NH₂⁸⁺ as an isosceles triangle with an apex of 90°, lowest π state: a lower bound from the local energy of a combination of Slater functions

An electron moves around these fixed nuclei, with positions (x, y, z) in bohr:
  1: charge 7 at (−0.01, 0, 0)
  2: charge 1 at (0.98, 0.99, 0)
  3: charge 1 at (0.98, −0.99, 0)
E is the lowest level that is odd in z. In atomic units, without the constant repulsion between the nuclei, H = −∇²/2 + V, where V is the sum over the nuclei of −(charge)/(distance from the nucleus). The lowest such state is χ = z times a positive function, as it has no nodes beyond those that its symmetry forces. Since ∇²χ = 0, ∇²(χf) = χΔf, where Δf = ∇²f + 2∇χ·∇f/χ.
A variational calculation with many Gaussians gives E ≈ −7.476 (computed). The task is to prove a lower bound without a basis set.

Terms that are alike share a coefficient, and are written as sums:
  Σ is over all the nuclei
  Σ_A is over nucleus 1
  Σ_K is over the pairs (1, 2) and (1, 3), 1.4 apart
  Σ_L is over the pair (2, 3), 2.0 apart
Inside a sum, a is the electron's distance from the first nucleus and b from the second. So |∇a| = 1 and Δa = 4/a, and c = ∇a·∇b is the cosine of the angle between the directions to the two nuclei. Also r² = x² + y² + z².

For a positive function P, which may have cusps but no kink across a surface, the local energy of φ = χP is
  W = Hφ/φ = V − ΔP/(2P).
For any state ψ of this symmetry, integration by parts gives ⟨ψ|H − W|ψ⟩ = ∫|∇ψ − ψ∇φ/φ|²/2 ≥ 0, so E ≥ inf W (Barta's inequality). If P is a linear combination of fixed functions, W ≥ a given bound is one linear constraint on the coefficients for each point, so the best bound comes from linear programs, and needs no integrals. Only a few constraints are active. Adding a multiple of f to P changes W at the rate ((V − W)f − Δf/2)/P. The sum of these rates, weighted by the active constraints' Lagrange multipliers, is the rate at which the best bound starts to change, so it gives the coefficient's sign. The exception is an f that outgrows P far away, as a negative coefficient would then make P negative. Limits are for ε → 0⁺. Where W diverges, the constraint is that its leading coefficient is not negative, and the rates are those of that coefficient. The rates use the printed coefficients. Multipliers and optimized values are only computed. The multipliers add up to 1, apart from those where W diverges, and negligible ones are left out. “Proved” means that P > 0 and W ≥ the bound were verified for all configurations by interval arithmetic on boxes, with 1/r as a coordinate far away, and with each pole bounded through its coefficient. Proved bounds are rounded down, and the gaps and their percentages come from the bounds and E as printed.

Far away, W tends to −k²/2 if P falls off as exp(−kr), so the bound can only approach E if k ≤ √(−2E) ≈ 3.87. Start with equal orbitals on all the nuclei, P = Σ(exp(−3.6a)). At a nucleus, W has a pole with coefficient 7.2/P minus the charge. For one nucleus of each kind:
  nucleus 1: P ≈ 1.013, coefficient 0.108
  nucleus 2: P ≈ 1.007, coefficient 6.150
No pole is negative, and E ≥ −9.46 is proved, which leaves a gap of 2.0 to the computed E. W is lowest at (0.6, 0, 0), 0.61 from nucleus 1, which is constraint (1).

Each new term comes from a scan of simple ones, with exponents and constants sized from the variational calculation. Every candidate in turn is added, with all the coefficients roughly optimized, and is set aside if that fails or makes them very large. One of the rest is picked by how close its bound comes to the computed E, with a penalty for a long formula. The other candidates shown are sampled afterwards, favouring those that gain, but leaving out any that beat it or nearly tie. Pairs of the candidates shown are tried too, though some may be skipped. A pair is kept only if it looks clearly better than those tried that include the term picked and have no tiny coefficient. The search also tries dropping a term that it added earlier. These tries are reported only when they are adopted.

Round 1. About 80 candidates are tried for a term βf, including these:
  f = Σ_A(exp(−3.6a)), Δf = Σ_A((12.96 − 14.4/a) exp(−3.6a)).
  f = Σ_K(exp(−3a − 3b)), Δf = Σ_K((−12/a − 12/b + 18 + 18c) exp(−3a − 3b)).
  f = y² exp(−3.6√(1 + r²))/(1 + r²), Δf = (2/(1 + r²) − 32.4y²/((1 + r²)√(1 + r²)) − 18y²/(1 + r²)² + 12.96r²y²/(1 + r²)² + 18r²y²/((1 + r²)²√(1 + r²)) + 8r²y²/(1 + r²)³) exp(−3.6√(1 + r²)).
  f = y² exp(−3.6√(0.3 + r²))/(0.3 + r²), Δf = (2/(0.3 + r²) − 32.4y²/((0.3 + r²)√(0.3 + r²)) − 18y²/(0.3 + r²)² + 12.96r²y²/(0.3 + r²)² + 18r²y²/((0.3 + r²)²√(0.3 + r²)) + 8r²y²/(0.3 + r²)³) exp(−3.6√(0.3 + r²)).
With all the coefficients optimized again:
  f | rate at (1) | best β | bound
  Σ_A(exp(−3.6a)) | 1.0 | 16 | −8.33
  Σ_K(exp(−3a − 3b)) | 0.50 | 3.3 | −8.66
  y² exp(−3.6√(1 + r²))/(1 + r²) | −0.071 | −1.2 | −9.38
  y² exp(−3.6√(0.3 + r²))/(0.3 + r²) | −0.52 | −0.088 | −9.41
Keep Σ_A(exp(−3.6a)), so that P = Σ(exp(−3.6a)) + β Σ_A(exp(−3.6a)).
With β = 20, E ≥ −8.34 is proved, which leaves a gap of 0.86.
At the optimum, the active constraint is:
  (1) (0.7, 0.3, 0), 0.74 from nucleus 2: multiplier 1

Round 2. About 80 candidates are tried for a term γf, including these:
  f = exp(−3.6√(1 + r²)), Δf = (12.96r²/(1 + r²) + 3.6r²/((1 + r²)√(1 + r²)) − 18/√(1 + r²)) exp(−3.6√(1 + r²)).
  f = x exp(−3.6√(1 + r²))/(1 + r²), Δf = (−25.2x/((1 + r²)√(1 + r²)) − 14x/(1 + r²)² + 12.96r²x/(1 + r²)² + 18r²x/((1 + r²)²√(1 + r²)) + 8r²x/(1 + r²)³) exp(−3.6√(1 + r²)).
  f = Σ_K((a − b)² exp(−1.8a − 1.8b)), Δf = Σ_K((8(a − b)/a − 7.2(a − b)²/a − 8(a − b)/b − 7.2(a − b)²/b + 4(1 − c) + 6.48(1 + c)(a − b)²) exp(−1.8a − 1.8b)).
  f = x exp(−3.6√(0.3 + r²))/(0.3 + r²), Δf = (−25.2x/((0.3 + r²)√(0.3 + r²)) − 14x/(0.3 + r²)² + 12.96r²x/(0.3 + r²)² + 18r²x/((0.3 + r²)²√(0.3 + r²)) + 8r²x/(0.3 + r²)³) exp(−3.6√(0.3 + r²)).
  f = Σ_K((b² − a²) exp(−6b)), Δf = Σ_K((24a²/b − 48b − 36a² + 24ac + 36b²) exp(−6b)).
  f = Σ_K(b² exp(−3.6a)), Δf = Σ_K((10 − 14.4b²/a + 12.96b² − 14.4bc) exp(−3.6a)). It outgrows P far away, so γ ≥ 0.
With all the coefficients optimized again:
  f | rate at (1) | best γ | bound
  exp(−3.6√(1 + r²)) | 0.011 | 23 | −8.16
  x exp(−3.6√(1 + r²))/(1 + r²) | 0.020 | 22 | −7.92
  Σ_K((a − b)² exp(−1.8a − 1.8b)) | −0.16 | −4.2 | −7.97
  x exp(−3.6√(0.3 + r²))/(0.3 + r²) | 0.097 | 3.5 | −8.08
  Σ_K((b² − a²) exp(−6b)) | 0.13 | 0.28 | −8.30
  Σ_K(b² exp(−3.6a)) | −0.54 | no gain (meaning under about 1% of what is left to gain)
Some of their pairs, including the one that looked best, as γf + δg:
  f | g | best γ, δ | bound
  exp(−3.6√(1 + r²)) | Σ_K((a − b)² exp(−1.8a − 1.8b)) | −9.7, −4.6 | −7.93
  Σ_K((a − b)² exp(−1.8a − 1.8b)) | x exp(−3.6√(0.3 + r²))/(0.3 + r²) | −4.1, 2.3 | −7.63
  exp(−3.6√(1 + r²)) | x exp(−3.6√(1 + r²))/(1 + r²) | 10, 35 | −7.83
  x exp(−3.6√(1 + r²))/(1 + r²) | Σ_K((a − b)² exp(−1.8a − 1.8b)) | 33, −2.7 | −7.72
Keep Σ_K((a − b)² exp(−1.8a − 1.8b)) and x exp(−3.6√(0.3 + r²))/(0.3 + r²), so that P = Σ(exp(−3.6a)) + β Σ_A(exp(−3.6a)) + γ Σ_K((a − b)² exp(−1.8a − 1.8b)) + δx exp(−3.6√(0.3 + r²))/(0.3 + r²).
With δ = 2.3, γ = −4 and β = 20, E ≥ −7.63 is proved, which leaves a gap of 0.15.
At the optimum, the active constraints are:
  (1) (0.5, 0, 0.6), 0.79 from nucleus 1: multiplier 0.59
  (2) (−0.3, 0.4, 0), 0.49 from nucleus 1: multiplier 0.4
  (3) (1.03, 0.53, 0), 0.46 from nucleus 2: multiplier 0.01

Round 3. About 80 candidates are tried for a term ηf, including these:
  f = Σ_L(ab exp(−3a − 3b)), Δf = Σ_L((4a/b + 4b/a − 6a(3 + c) − 6b(3 + c) + 2c + 18ab(1 + c)) exp(−3a − 3b)).
  f = Σ_L((a + b)² exp(−1.8a − 1.8b)), Δf = Σ_L((8(a + b)/a − 7.2(a + b)²/a + 8(a + b)/b − 7.2(a + b)²/b + 4(1 + c) − 14.4(1 + c)(a + b) + 6.48(1 + c)(a + b)²) exp(−1.8a − 1.8b)). It outgrows P far away, so η ≥ 0.
  f = Σ_K(exp(−2.88a − 0.72b)), Δf = Σ_K((−11.52/a − 2.88/b + 0.5184(17 + 8c)) exp(−2.88a − 0.72b)).
  f = Σ_A(a² exp(−6a)), Δf = Σ_A((10 − 48a + 36a²) exp(−6a)).
  f = Σ_L(exp(−3.6b)/(2 + a) + exp(−3.6a)/(2 + b)), Δf = Σ_L((−14.4/(a(2 + b)) + 12.96/(2 + b) − 4/(b(2 + b)²) + 7.2c/(2 + b)² + 2/(2 + b)³) exp(−3.6a) + (−14.4/(b(2 + a)) + 12.96/(2 + a) − 4/(a(2 + a)²) + 7.2c/(2 + a)² + 2/(2 + a)³) exp(−3.6b)).
  f = Σ_L(exp(−3.6a − 1.8b) + exp(−1.8a − 3.6b)), Δf = Σ_L((−14.4/a − 7.2/b + 3.24(5 + 4c)) exp(−3.6a − 1.8b) + (−7.2/a − 14.4/b + 3.24(5 + 4c)) exp(−1.8a − 3.6b)).
One more from the sample is left out, because its weighted sum of rates is unreliable.
With all the coefficients optimized again:
  f | rates at (1), (2), (3) | weighted sum | best η | bound
  Σ_L(ab exp(−3a − 3b)) | 0.00079, −0.00037, 0.030 | 0.00062 | 36 | −7.623
  Σ_L((a + b)² exp(−1.8a − 1.8b)) | −0.0096, −0.057, 0.86 | −0.020 | no gain
  Σ_K(exp(−2.88a − 0.72b)) | 0.064, −0.033, 0.17 | 0.026 | 8.7 | −7.559
  Σ_A(a² exp(−6a)) | 0.0068, 0.0089, −0.0071 | 0.0075 | 5.5 | −7.583
  Σ_L(exp(−3.6b)/(2 + a) + exp(−3.6a)/(2 + b)) | −0.0158, −0.00562, 1.19 | 0.00033 | no gain
  Σ_L(exp(−3.6a − 1.8b) + exp(−1.8a − 3.6b)) | −0.0013, −0.0010, 0.49 | 0.0037 | no gain
Keep Σ_K(exp(−2.88a − 0.72b)), so that P = Σ(exp(−3.6a)) + β Σ_A(exp(−3.6a)) + γ Σ_K((a − b)² exp(−1.8a − 1.8b)) + δx exp(−3.6√(0.3 + r²))/(0.3 + r²) + η Σ_K(exp(−2.88a − 0.72b)).
With η = 9, δ = 1.7, γ = −3.6 and β = 49.5, E ≥ −7.56 is proved, which leaves a gap of 0.084.
At the optimum, the active constraints are:
  (1) (0.5, 0, 0.4), 0.65 from nucleus 1: multiplier 0.52
  (2) (−0.3, 0.2, 0), 0.35 from nucleus 1: multiplier 0.34
  (3) (−0.1, 0, 0.3), 0.31 from nucleus 1: multiplier 0.12
  (4) (1.1, 0.4, 0), 0.60 from nucleus 2: multiplier 0.02

Round 4. So far k = 3.6. Try other values in P = Σ(exp(−ka)) + β Σ_A(exp(−ka)) + γ Σ_K((a − b)² exp(−0.5ka − 0.5kb)) + δx exp(−k√(0.3 + r²))/(0.3 + r²) + η Σ_K(exp(−0.8ka − 0.2kb)), optimizing the coefficients for each:
  k = 2.7: −8.372
  k = 3: −8.157
  k = 3.3: −7.886
  k = 3.6: −7.559
  k = 3.8: set aside (meaning that the optimization failed, or made a coefficient far larger)
So k stays at 3.6.

Round 5. About 80 candidates are tried for a term ζf, including these:
  f = exp(−3.6√(1 + r²)).
  f = Σ_L((a² − b²) exp(−6a) + (b² − a²) exp(−6b)), Δf = Σ_L((−48a + 24b²/a + 36a² − 36b² + 24bc) exp(−6a) + (24a²/b − 48b − 36a² + 24ac + 36b²) exp(−6b)).
  f = Σ_L((a + b)² exp(−1.8a − 1.8b)). It outgrows P far away, so ζ ≥ 0.
  f = Σ_K(b² exp(−3.6a)). It outgrows P far away, so ζ ≥ 0.
  f = exp(−6√(0.3 + r²)), Δf = (36r²/(0.3 + r²) + 6r²/((0.3 + r²)√(0.3 + r²)) − 30/√(0.3 + r²)) exp(−6√(0.3 + r²)).
  f = Σ_L(exp(−3a − 3b)), Δf = Σ_L((−12/a − 12/b + 18 + 18c) exp(−3a − 3b)).
With all the coefficients optimized again:
  f | rates at (1), (2), (3), (4) | weighted sum | best ζ | bound
  exp(−3.6√(1 + r²)) | 0.00069, −0.0083, −0.010, 0.0024 | −0.0036 | −42 | −7.525
  Σ_L((a² − b²) exp(−6a) + (b² − a²) exp(−6b)) | 0.0059, 0.00023, 0.00022, 0.52 | 0.014 | no gain
  Σ_L((a + b)² exp(−1.8a − 1.8b)) | −0.027, −0.023, −0.032, 0.30 | −0.020 | no gain
  Σ_K(b² exp(−3.6a)) | −0.20, 0.16, 0.0050, −0.12 | −0.051 | no gain
  exp(−6√(0.3 + r²)) | 0.00042, 0.0031, 0.0023, −0.0023 | 0.0015 | 5.5 | −7.550
  Σ_L(exp(−3a − 3b)) | 0.000025, −0.000064, −0.00013, 0.030 | 0.00058 | 11 | −7.557
Keep exp(−3.6√(1 + r²)), so that P = Σ(exp(−3.6a)) + β Σ_A(exp(−3.6a)) + γ Σ_K((a − b)² exp(−1.8a − 1.8b)) + δx exp(−3.6√(0.3 + r²))/(0.3 + r²) + η Σ_K(exp(−2.88a − 0.72b)) + ζ exp(−3.6√(1 + r²)).
With ζ = −40, η = 33, δ = 1, γ = −3.2 and β = 111, E ≥ −7.527 is proved, which leaves a gap of 0.051.

In all, P = Σ(exp(−3.6a)) + 111 Σ_A(exp(−3.6a)) − 3.2 Σ_K((a − b)² exp(−1.8a − 1.8b)) + x exp(−3.6√(0.3 + r²))/(0.3 + r²) + 33 Σ_K(exp(−2.88a − 0.72b)) − 40 exp(−3.6√(1 + r²))
gives E ≥ −7.527. The gap is 0.68% of the binding energy, −E.